Stark shift of 2-methoxypyridine at 150 kV/cm

Treat 2-methoxypyridine (SMILES COc1ccccn1), with the dihedral N–C–O–C near 0°, as a rigid rotor with principal axes a, b and c, ignoring nuclear spin and any torsion or inversion (whose tunnelling can average away a component of a real dipole). Its calculated dipole (B3LYP/def2-SVPD) is 0.65 D along the a axis and 0.25 D along the b axis. With no angular momentum about the field, a state is a function of the field's direction n = (x, y, z) in the frame (a, b, c). In GHz, with its rounded rotational constants, a coupling of 0.5034 per D·kV/cm and L = −i n×∇ on the unit sphere,

H = 5.18 L_x² + 1.64 L_y² + 1.26 L_z² − 49.1x − 18.9y.

Bound its lowest eigenvalue E, and how well 150 kV/cm orients the dipole. All claims are about this model, not about experiment.

Bounds, including derived ones and any figure marked "at least", are rounded outwards (lower ones down, upper ones up), and the field term's minimum is rounded down. Gaps and percentages come from the printed bounds.

The field term alone gives E ≥ −52.6120. To use the kinetic energy, take Barta's bound E ≥ min Hψ/ψ with ψ = exp(k·n). The linear part of this local energy is (2.9k_x − 49.1)x + (6.44k_y − 18.9)y, when k_z = 0, and the rest is −5.18(n×k)_x² − 1.64(n×k)_y² − 1.26(n×k)_z². Cancelling the linear part, with k ≈ (16.9, 2.93, 0), proves E ≥ −515, worse than before. The better choice k = (3.3, 1, 0) has

Hψ/ψ ≈ −39.53x − 12.46y − 1.26x² + 8.316xy − 13.721y² − 23.04z².

Add 23.04(x² + y² + z² − 1), which is zero, and complete the squares:

21.78(x + 0.1909y − 0.9075)² + 8.525(y − 0.2882)² + 0.0004z² − 41.684.

Done in exact fractions, this gives E ≥ −41.69.

From above, k = (3.9, 1.17, 0) has |⟨n⟩| = coth 2|k| − 1/(2|k|) = 0.8772019, with |k| = 4.071720, and energy (0.8772019/4.071720)(1.45·3.9² + 3.22·1.17² − 49.1·3.9 − 18.9·1.17). Hence E ≤ −40.317.

For a convergent ladder, keep the spherical harmonics up to J, and within the rest replace the field term by its minimum, about −52.6120. That lowers H and leaves only shell J + 1 coupled; higher shells lie above 1.26(J + 2)(J + 3) − 52.6120. At J = 0 the coupled levels solve E = −49.1²/[3(−49.71 − E)] − 18.9²/[3(−46.17 − E)], the rest of shell 1 lies at −45.79, and the bound is the least of all these.

J | lower | Ritz (upper) | gap/|E| | time
0 | −64 | 0 | 159% | 5 ms
1 | −59 | −28 | 77% | 4 ms
2 | −52 | −37 | 37% | 5 ms
3 | −43.4 | −39.6 | 9.4% | 5 ms
4 | −40.57 | −40.26 | 0.77% | 7 ms
5 | −40.373 | −40.352 | 0.052% | 7 ms
6 | −40.36230 | −40.36129 | 0.0025% | 9 ms
7 | −40.361877 | −40.361839 | 9.4×10⁻⁵% | 10 ms
8 | −40.361864 | −40.361862 | 5.0×10⁻⁶% | 20 ms

So the exponentials miss E by 3.3% from below and 0.11% from above, and the ladder passes them at J = 4 and J = 5. Second-order perturbation theory, −(49.1²/2.9 + 18.9²/6.44)/3 = −296, is too low by at least 250. Harmonic libration about the field, with quanta 11.51 and 14.85, gives half their sum less 52.6120, or −39.43, too high by at least 0.93. Taken alone, the dipole along a gives [−37.915, −37.914] and the dipole along b gives [−9.7311, −9.7310]; their sum is too low by at least 7.2.

E is concave in the field, and its slope against the relative field is −√(49.1² + 18.9²)⟨cos⟩, for the angle between dipole and field. At 148.5 and 151.5 kV/cm it is at least −39.90186 and −40.82221, against at most −40.36186 midway. So (−39.90186 + 40.36186)/0.01 ≤ √(49.1² + 18.9²)⟨cos⟩ ≤ (−40.36186 + 40.82221)/0.01, and for 2-methoxypyridine ⟨cos⟩ lies in [0.87432, 0.87500]. The last Ritz state has ⟨n⟩ = (0.839, 0.255, 0), uncertified, for a dipole along (0.933, 0.359, 0). The next eigenvalue of this H, 2.9 above E without a field, lies in [−26.20249, −26.20245] by the last row's matrices, which is 14.1593 to 14.1595 above it.

Gaps and ratios use the printed bounds unless stated. Intermediate decimals and uncertified values are each rounded from full precision. The comparisons with E use the table's best bounds, which are tighter than the worked exponentials'.